Band bottom of a hexagonal array of quantum dots with space group P3̄m1

A particle in the infinite continuum has H = −∇²/(4π²) + V. The cell is spanned by two unit vectors 120° apart and a perpendicular one of length 1. With centres in fractional coordinates, V = −0.6 in balls of radius 0.24 centred at (1/3, 2/3, 1/3) and (2/3, 1/3, 2/3); and V = 0 elsewhere. Bound its least energy E₀.

Bounds are rounded outwards (lower ones down, upper ones up), and each term in a sum's upper bound is rounded up. Percentage widths come from the printed numbers.

The balls fill f = 2×(4π/3)×0.24³/(√3/2) ≈ 0.133728 of the cell. So ⟨V⟩ ≈ −0.080237, its variance is σ² ≈ 0.04170, and −0.6 ≤ E₀ ≤ −0.0802. Wave vectors are listed in the reciprocal basis, so exp(2πi G·r) is periodic for integers G = (h, j, l), and |G|² = (4/3)[h² + hj + j² + 0.75l²]. The ground state is periodic, and every wave but the constant has kinetic energy t = |G|² ≥ 1. Temple's bound is ⟨V⟩ − σ²/(1 − 0.6 − ⟨V⟩) ≥ −0.1671. Capping all those t at 1 lowers H to 1 + V minus the projector on the constant. So E is a lower bound if 1 + V − E is positive, with harmonic mean at least 1. At E = −0.1468 that mean is 1/(0.133728/0.5468 + 0.866272/1.1468) ≈ 1.00005.

The Fourier coefficients are V(G) = V f F S, where F = 3(sin x − x cos x)/x³ at x = 2π|G| × radius, and S is the mean of exp(−2πi G·r) over the centres. Let w sum |V(G)|² over a set of equivalent G, so that by Parseval the w total σ². Off the constant, H ≥ t − 0.6, so by the Schur complement any E below 0.4 with Σ w/(t − 0.6 − E) ≤ ⟨V⟩ − E is a lower bound. Try E = −0.1028, with F and w calculated from unrounded values:

G | count | t | x | F | S | w | w/(t − 0.4972) ≤
(0, 0, 1) | 2 | 1 | 1.51 | 0.790 | −0.5 | 0.002011 | 0.00400
(1, 0, 0) | 6 | 4/3 | 1.74 | 0.728 | −0.5 | 0.0051160 | 0.00612
(1, 0, 1) | 6 | 7/3 | 2.30 | 0.561 | −0.5 | 0.0030354 | 0.00166
(0, 1, 1) | 6 | 7/3 | 2.30 | 0.561 | 1 | 0.012142 | 0.00662
(1, 1, 0) | 6 | 4 | 3.02 | 0.341 | 1 | 0.0044897 | 0.00129
(0, 0, 2) | 2 | 4 | 3.02 | 0.341 | −0.5 | 0.0003741 | 0.00011
(1, 1, 1) | 12 | 5 | 3.37 | 0.239 | −0.5 | 0.001103 | 0.00025
(2, 0, 0) | 6 | 16/3 | 3.48 | 0.209 | −0.5 | 0.0004234 | 0.00009
(1, 0, 2) | 6 | 16/3 | 3.48 | 0.209 | 1 | 0.001693 | 0.00036
(0, 1, 2) | 6 | 16/3 | 3.48 | 0.209 | −0.5 | 0.0004234 | 0.00009

The remaining 0.01089, or 26% of σ², has t ≥ 19/3 and adds at most 0.00187. The total, 0.02246, is under ⟨V⟩ − E ≥ 0.02256, so E₀ ≥ −0.1028, which beats −0.1468.

In real space, cut out a ball of radius 0.333 around each dot, with a free (Neumann) wall, which can only lower the energy. These don't overlap, and H ≥ 0 between them. At E = −0.2382 the radial solution sin(qr)/r has q ≈ 3.7793, no node, and u′/u ≈ −1.211 at r = 0.24. The outer solution, with decay rate 3.067 and no slope at the wall, has the lower value −1.212 there. Joined, they make a positive u with Hu ≥ Eu, so E₀ ≥ −0.2382, which is no better than −0.1028.

Now keep all waves below t = Λ, and write [g] for a function's matrix in them. Schur's bound subtracts ([V²] − [V]²)/(Λ − 0.6 − E) from [V]. Capping the kinetic energy at Λ replaces [V] by [1/(Λ + V − E)]⁻¹ − Λ + E, since a positive g is at least [1/g]⁻¹. Either way, E is a lower bound if t plus that matrix has no eigenvalue below E.

waves | Λ | Ritz (upper) | Schur | capped | width/(⟨V⟩ − E₀) | time
1 | 1 | −0.080 | −0.156 | −0.147 | 389% | 3 ms
21 | 4 | −0.0940 | −0.1016 | −0.1009 | 40% | 4 ms
59 | 19/3 | −0.0968 | −0.0993 | −0.0992 | 14% | 7 ms
145 | 12 | −0.0971 | −0.0982 | −0.0982 | 6.4% | 22 ms
405 | 25 | −0.09742 | −0.09773 | −0.09773 | 1.8% | 0.2 s
1057 | 44 | −0.09747 | −0.09761 | −0.09761 | 0.81% | 3.0 s

So −0.09761 ≤ E₀ ≤ −0.09747. The table's percentages take ⟨V⟩ − E₀ as 0.017233. From 145 waves on, the width falls about as Λ^−1.6. The Ritz state has kinetic energy 0.020, and 20% of its weight in the balls, which fill 13%.

Second-order perturbation theory has Σw/t ≈ 0.002011 + 0.003837 + 0.001301 + 0.005204 + 0.001122 + 0.000094 + 0.000221 + 0.000079 + 0.000317 + 0.000079, plus at most 0.00172. Its energy, in [−0.0963, −0.0945], is provably too high.

At other strengths:

V scaled by | ⟨V⟩ | capped, one wave | E₀ from 405 waves
−1 | 0.0802 | 0.0518 | [0.06740, 0.06760]
0.25 | −0.0201 | −0.0230 | [−0.02103, −0.02101]
1 | −0.0802 | −0.1468 | [−0.09773, −0.09742]
4 | −0.3209 | −1.6006 | [−0.7405, −0.7327]